Casimir bounds for Cr₄ as a centred triangle

All 4 sites are Cr³⁺ (s = 3/2). H = Σ J Sᵢ·Sⱼ over 6 bonds (model values, cm⁻¹):
J = 16 on 1–2, 1–3, 1–4
J = 6 on 2–3, 2–4, 3–4
Bound E₀, the lowest of its 256 energies, by splitting H into solvable pieces.

Bounds are rounded outwards (lower ones down, upper ones up). Gaps come from the printed bounds.

If H is a sum of pieces, E₀ is at least the sum of their lowest eigenvalues. S(A) sums the spins on the sites A, so S(A)² = Σ s(s+1) + 2Σ Sᵢ·Sⱼ. Two such spins of sizes a and b, coupled to c (written a ⊗ b → c), have S(A)·S(B) = [c(c+1) − a(a+1) − b(b+1)]/2. Images are under the 6 symmetries generated by (3 4) and (2 3).

Minimizing each bond, E₀ ≥ −3×16×(3/2)×(3/2 + 1) − 3×6×(3/2)×(3/2 + 1) = −247.5. That would need S₁·S(2,3,4) = −3×3.75 = −11.25, below its minimum −8.25.

A star is a site with some of its neighbours. A linear program shares the couplings among stars:
  13 S₁·S(2,3,4) ≥ −13×(3/2)×(9/2 + 1) = −107.25
  3 S₂·S(1,3,4) ≥ −3×(3/2)×(9/2 + 1) = −24.75; likewise S₃·S(1,2,4) and S₄·S(1,2,3)
Pairs in several pieces get their full J: 13 + 3 = 16 on 1–2; 2×3 = 6 on 2–3 (and pairs equivalent by symmetry). So E₀ ≥ −107.25 − 3×24.75 = −181.5. No weights do better: ⟨Sᵢ·Sⱼ⟩ = −2.75 on 1–2, 1–3, 1–4, 2–3, 2–4, 3–4 obeys all such inequalities at this energy. But it makes S(1,2,3,4)² = 15 + 2×(−6×2.75) = −18, below its minimum 0.

Adding triangles and tetrahedra:
  10 S₁·S(2,3,4) ≥ −10×(3/2)×(9/2 + 1) = −82.5
  3 S(1,2,3,4)² ≥ 0
Pairs in several pieces get their full J: 10 + 6 = 16 on 1–2. Subtract the squares' s(s+1) terms, 12×3.75 = 45. So E₀ ≥ −82.5 − 45 = −127.5. Bicliques such as S(1,2)·S(3,4) gain nothing.

S(A)², S(B)² and S(A)·S(B) commute, so mixed pieces are solvable too, bonded or not:
  16 S₁·S(2,3,4) + 3 S(2,3,4)² is least at 3/2 ⊗ 7/2 → 2: 16×(−6.75) + 3×15.75 = −60.75
Subtract the squares' s(s+1) terms, 9×3.75 = 33.75. So E₀ ≥ −60.75 − 33.75 = −94.5.

Any state's mean energy bounds E₀ from above. A collinear state with 2, 3, 4 down frustrates 2–3, 2–4, 3–4 and gives −3×36 + 3×13.5 = −67.5. In a coupled state Sᵢ acts as gᵢS(A) (projection theorem), with g = 1 at first. Joining A to B adds the energy K times the product S(A)·S(B), where K = Σ J gᵢgⱼ over the bonds between them:
  Align S(2,3) to 3: g = 1/2, inner bonds 6×2.25 = 13.5.
  S(2,3) with S₄, 3 ⊗ 3/2 → 7/2: product (15.75 − 12 − 3.75)/2 = 0, K = 2×6×(1/2) = 6, energy 0; g scales by (12 + 0)/15.75 = 16/21 and 5/21.
  S₁ with S(2,3,4), 3/2 ⊗ 7/2 → 2: product (6 − 3.75 − 15.75)/2 = −6.75, K = 2×16×(8/21) + 16×(5/21) = 16, energy −108.
So E₀ ≤ 13.5 − 108 = −94.5, with S = 2.

method | certified E₀ | relative gap to −94.500
6 bonds | ≥ −247.500 | 162%
+ 16 stars | ≥ −181.500 | 92%
+ 5 triangles and tetrahedra | ≥ −127.500 | 35%
+ 3 bicliques | ≥ −127.500 | 35%
1 piece as above | ≥ −94.500 | 0
SDP, ⟨O†O⟩ ≥ 0 for O linear in the spins (2 moments, <0.1 s) | ≥ −113.751 | 20%
SDP, O quadratic (8 moments, <0.1 s) | ≥ −94.5001 | <0.001%
collinear | ≤ −67.500 | 29%
coupled | ≤ −94.500 | 0

The bounds meet: E₀ = −94.5 cm⁻¹ exactly, and the coupled state minimizes every piece of the last split at once.